A particle in a polyomino of 16 squares

· · A · · ·
· · B · · ·
· C D E F G
· H I J K L
M N · O P ·

A to P are unit squares. Bound the lowest eigenvalue λ of the continuum −∇² in the lettered region, with ψ = 0 on its walls. Then bound the probabilities of some well-occupied squares.

Bounds, including those on probabilities, are rounded outwards (lower ones down, upper ones up). Gaps and the probabilities' ranges come from the printed bounds.

Enlarging the region lowers λ, so the enclosing 6×5 box gives λ ≥ π²(1/36 + 1/25) ≥ 0.6689. Rounding it into a disc of the same area 16 also lowers it (Faber–Krahn), so λ ≥ 2.4048²π/16 ≥ 1.135. Along a wall-to-wall chord of length ℓ, the kinetic energy is at least π²/ℓ² per unit probability. Summed over the axis-parallel chords through a point, 1/ℓ² is 1/25 + 1/16 = 41/400 in D and I; 1/25 + 1/9 = 34/225 in C, E, F, H, J and K; 1/25 + 1/4 = 29/100 in G and L; 1/9 + 1/4 = 13/36 in N, O and P; 1/16 + 1 = 17/16 in A and B; 1/4 + 1 = 5/4 in M. So λ ≥ 41π²/400 ≥ 1.011.

The inscribed 5×2 rectangle CDEFGHIJKL gives λ ≤ 29π²/100 ≤ 2.863. A better trial state mixes the normalized ground states of three rectangles, each extended by zero: u₁ on CDEFGHIJKL (5×2, level 2.863), u₂ on EFJKOP (2×3, level 3.565) and u₃ on ABDI (1×4, level 10.49). Where they overlap, (∫uᵢuⱼ, ∫∇uᵢ·∇uⱼ) is (0.597, 0.892) for u₁u₂; (0.273, 0.278) for u₁u₃. These are rounded to the safe side, and ψ = 10u₁ + 6u₂ + u₃ has ∫ψ² ≥ 214.1 and ∫|∇ψ|² ≤ 537.73, so λ ≤ 2.512.

Hersch's method gives each shared edge its own number p, and adds p∫ψ² over that edge to the energy on one side and −p∫ψ² on the other, which changes nothing in total. Each square then separates into intervals with these Robin coefficients at their ends (∞ at walls), and λ is at least the lowest square's level. The table gives each interval's two coefficients and its ground state, with rounded constants and coordinates measured within the square, and adds up the exact levels, each rounded down.

square | x ends: ground state | y ends: ground state | level ≥
A | (∞, ∞): sin(πx) | (−2.82, ∞): sinh(2.80(1−y)) | 9.869 − 7.836 = 2.033
B | (∞, ∞): sin(πx) | (−2.8, 2.82): sinh(2.80(1−y) + 2.8) | 9.869 − 7.840 = 2.029
C | (∞, −1.27): sinh(0.925x) | (0.2, ∞): sin(1.69(1−y)) | −0.856 + 2.851 = 1.995
D | (1.27, −0.02): cos(0.921x − 0.94) | (−0.14, 2.8): sin(1.07(1−y) + 0.37) | 0.849 + 1.155 = 2.004
E | (0.02, 0.15): cos(0.405x − 0.049) | (−0.3, ∞): sin(1.35(1−y)) | 0.163 + 1.829 = 1.992
F | (−0.15, 0.84): cos(0.675x + 0.22) | (−0.42, ∞): sin(1.25(1−y)) | 0.455 + 1.551 = 2.006
G | (−0.84, ∞): sin(0.682(1−x)) | (−0.42, ∞): sin(1.25(1−y)) | 0.464 + 1.551 = 2.015
H | (∞, −0.59): sin(1.06x) | (2.05, −0.2): sin(0.933y + 0.43) | 1.133 + 0.869 = 2.002
I | (0.59, −0.8): cosh(0.855x + 0.85) | (∞, 0.14): sin(1.66y) | −0.731 + 2.739 = 2.008
J | (0.8, 0.13): cos(0.883x − 0.74) | (1.22, 0.3): cos(1.10y − 0.84) | 0.778 + 1.214 = 1.992
K | (−0.13, 1.38): sin(0.863(1−x) + 0.56) | (1.08, 0.42): cos(1.12y − 0.77) | 0.744 + 1.262 = 2.006
L | (−1.38, ∞): sinh(1.11(1−x)) | (∞, 0.42): sin(1.80y) | −1.231 + 3.240 = 2.009
M | (∞, −2.82): sinh(2.80x) | (∞, ∞): sin(πy) | −7.836 + 9.869 = 2.033
N | (2.82, ∞): sin(2.43(1−x)) | (∞, −2.05): sinh(1.97y) | 5.906 − 3.890 = 2.016
O | (∞, 0.11): sin(1.64x) | (∞, −1.22): sinh(0.831y) | 2.682 − 0.690 = 1.992
P | (−0.11, ∞): sin(1.50(1−x)) | (∞, −1.08): sinh(0.494y) | 2.242 − 0.244 = 1.998

Hence λ ≥ 1.992, set by E, J and O. Subdividing tightens this. Each row below uses the optimal p on its grid for the lower bound, and Rayleigh–Ritz with piecewise biquadratic functions for the upper one. Graded parts grow as 1:3:5:… from both ends.

parts per side | numbers p | functions | lower | upper | gap/upper | time
1 | 20 | 41 | 2.000 | 2.188 | 8.6% | 7 ms
2 equal | 104 | 209 | 2.066 | 2.166 | 4.6% | 20 ms
4 equal | 464 | 929 | 2.111 | 2.158 | 2.2% | 40 ms
8 equal | 1952 | 3905 | 2.134 | 2.155 | 0.97% | 0.1 s
8 graded | 1952 | 3905 | 2.142 | 2.153 | 0.51% | 0.2 s
16 graded | 8000 | 16001 | 2.1495 | 2.1526 | 0.14% | 0.8 s

The certificate's 1.992 closes 84% of the gap between Faber–Krahn's 1.135 and the upper bound 2.1526.

Add a potential ±v where the ground state has probability P. As a trial state it gives λ(±v) ≤ λ ± vP, so with λ ≤ 2.1526, Hersch's lower bounds on λ(+v) and λ(−v) confine P.

place | v | λ(+v) ≥ | λ(−v) ≥ | proved range of P | best trial state
J | 0.5 | 2.2701 | 2.0133 | 23.5% to 27.9% | 25.7%
K | 0.5 | 2.2440 | 2.0350 | 18.2% to 23.6% | 20.9%
E | 0.5 | 2.2125 | 2.0757 | 11.9% to 15.4% | 13.7%
F | 0.5 | 2.1941 | 2.0942 | 8.3% to 11.7% | 10.0%